Band bottom of a face-centred cubic array of quantum dots with space group F4̄3m

A particle in the infinite continuum has H = −∇²/(4π²) + V. The cell is spanned by perpendicular vectors of length 1, with extra translations (0, 1/2, 1/2), (1/2, 0, 1/2) and (1/2, 1/2, 0). With centres in fractional coordinates, V = −1.5 in a ball of radius 0.14 centred at (1/4, 1/4, 3/4); V = −0.8 in a ball of radius 0.07 centred at (0, 0, 0); and V = 0 elsewhere. Bound its least energy E₀.

Bounds are rounded outwards (lower ones down, upper ones up), and each term in a sum's upper bound is rounded up. Percentage widths come from the printed numbers.

The balls fill f = 4×(4π/3)×0.14³ ≈ 0.045976 and 4×(4π/3)×0.07³ ≈ 0.005747 of the cell. So ⟨V⟩ ≈ −0.073562, its variance is σ² ≈ 0.101713, and −1.5 ≤ E₀ ≤ −0.0735. Wave vectors are listed in the reciprocal basis, so exp(2πi G·r) is periodic for integers G = (h, j, l) that are all even or all odd, and |G|² = h² + j² + l². The ground state is periodic, and every wave but the constant has kinetic energy t = |G|² ≥ 3. Temple's bound is ⟨V⟩ − σ²/(3 − 1.5 − ⟨V⟩) ≥ −0.1383. Capping all those t at 3 lowers H to 3 + V minus 3 times the projector on the constant. So E is a lower bound if 3 + V − E is positive, with harmonic mean at least 3. At E = −0.1327 that mean is 1/(0.045976/1.6327 + 0.005747/2.3327 + 0.948277/3.1327) ≈ 3.00007.

The Fourier coefficients are V(G) = Σ V f F S, where F = 3(sin x − x cos x)/x³ at x = 2π|G| × radius, and S is the mean of exp(−2πi G·r) over the centres. Let w sum |V(G)|² over a set of equivalent G, so that by Parseval the w total σ². Off the constant, H ≥ t − 1.5, so by the Schur complement any E below 1.5 with Σ w/(t − 1.5 − E) ≤ ⟨V⟩ − E is a lower bound. Try E = −0.0993, with F and w calculated from unrounded values:

G | count | t | x | F | S | w | w/(t − 1.4007) ≤
(1, 1, 1) | 8 | 3 | 1.52, 0.76 | 0.786, 0.943 | −i, 1 | 0.02367 | 0.01481
(2, 0, 0) | 6 | 4 | 1.76, 0.88 | 0.723, 0.925 | −1, 1 | 0.01247 | 0.00480
(2, 2, 0) | 12 | 8 | 2.49, 1.24 | 0.503, 0.854 | 1, 1 | 0.01790 | 0.00272
(3, 1, 1) | 24 | 11 | 2.92, 1.46 | 0.370, 0.803 | i, 1 | 0.01600 | 0.00167
(2, 2, 2) | 8 | 12 | 3.05, 1.52 | 0.332, 0.786 | −1, 1 | 0.002967 | 0.00028
(4, 0, 0) | 6 | 16 | 3.52, 1.76 | 0.200, 0.723 | 1, 1 | 0.00176 | 0.00013
(3, 3, 1) | 24 | 19 | 3.83, 1.92 | 0.123, 0.678 | −i, 1 | 0.00196 | 0.00012
(4, 2, 0) | 24 | 20 | 3.93, 1.97 | 0.101, 0.663 | −1, 1 | 0.000369 | 0.00002

The remaining 0.0246, or 24% of σ², has t ≥ 24 and adds at most 0.00109. The total, 0.02564, is under ⟨V⟩ − E ≥ 0.02573, so E₀ ≥ −0.0993, which beats −0.1327.

Now keep all waves below t = Λ, and write [g] for a function's matrix in them. Schur's bound subtracts ([V²] − [V]²)/(Λ − 1.5 − E) from [V]. Capping the kinetic energy at Λ replaces [V] by [1/(Λ + V − E)]⁻¹ − Λ + E, since a positive g is at least [1/g]⁻¹. Either way, E is a lower bound if t plus that matrix has no eigenvalue below E.

waves | Λ | Ritz (upper) | Schur | capped | width/(⟨V⟩ − E₀) | time
1 | 3 | −0.073 | −0.136 | −0.133 | 306% | 3 ms
15 | 8 | −0.086 | −0.101 | −0.100 | 71% | 5 ms
59 | 16 | −0.0923 | −0.0953 | −0.0951 | 14% | 12 ms
169 | 32 | −0.0928 | −0.0939 | −0.0939 | 5.6% | 72 ms
411 | 56 | −0.09309 | −0.09350 | −0.09350 | 2.1% | 0.8 s
965 | 99 | −0.09315 | −0.09335 | −0.09335 | 1.0% | 11 s

So −0.09335 ≤ E₀ ≤ −0.09315. The table's percentages take ⟨V⟩ − E₀ as 0.019588. From 169 waves on, the width falls about as Λ^−1.5. The Ritz state has kinetic energy 0.025, and 7.6% and 0.57% of its weight in the two sets of balls, which fill 4.6% and 0.57%.

Second-order perturbation theory has Σw/t ≈ 0.00789 + 0.00312 + 0.00224 + 0.00145 + 0.00025 + 0.00011 + 0.00010 + 0.00002, plus at most 0.00103. Its energy, in [−0.0898, −0.0887], is provably too high.

At other strengths:

V scaled by | ⟨V⟩ | capped, one wave | E₀ from 411 waves
−1 | 0.0736 | 0.0501 | [0.06068, 0.06091]
0.25 | −0.0184 | −0.0208 | [−0.01943, −0.01940]
1 | −0.0736 | −0.1327 | [−0.09350, −0.09309]
4 | −0.2942 | −3.2557 | [−1.114, −1.089]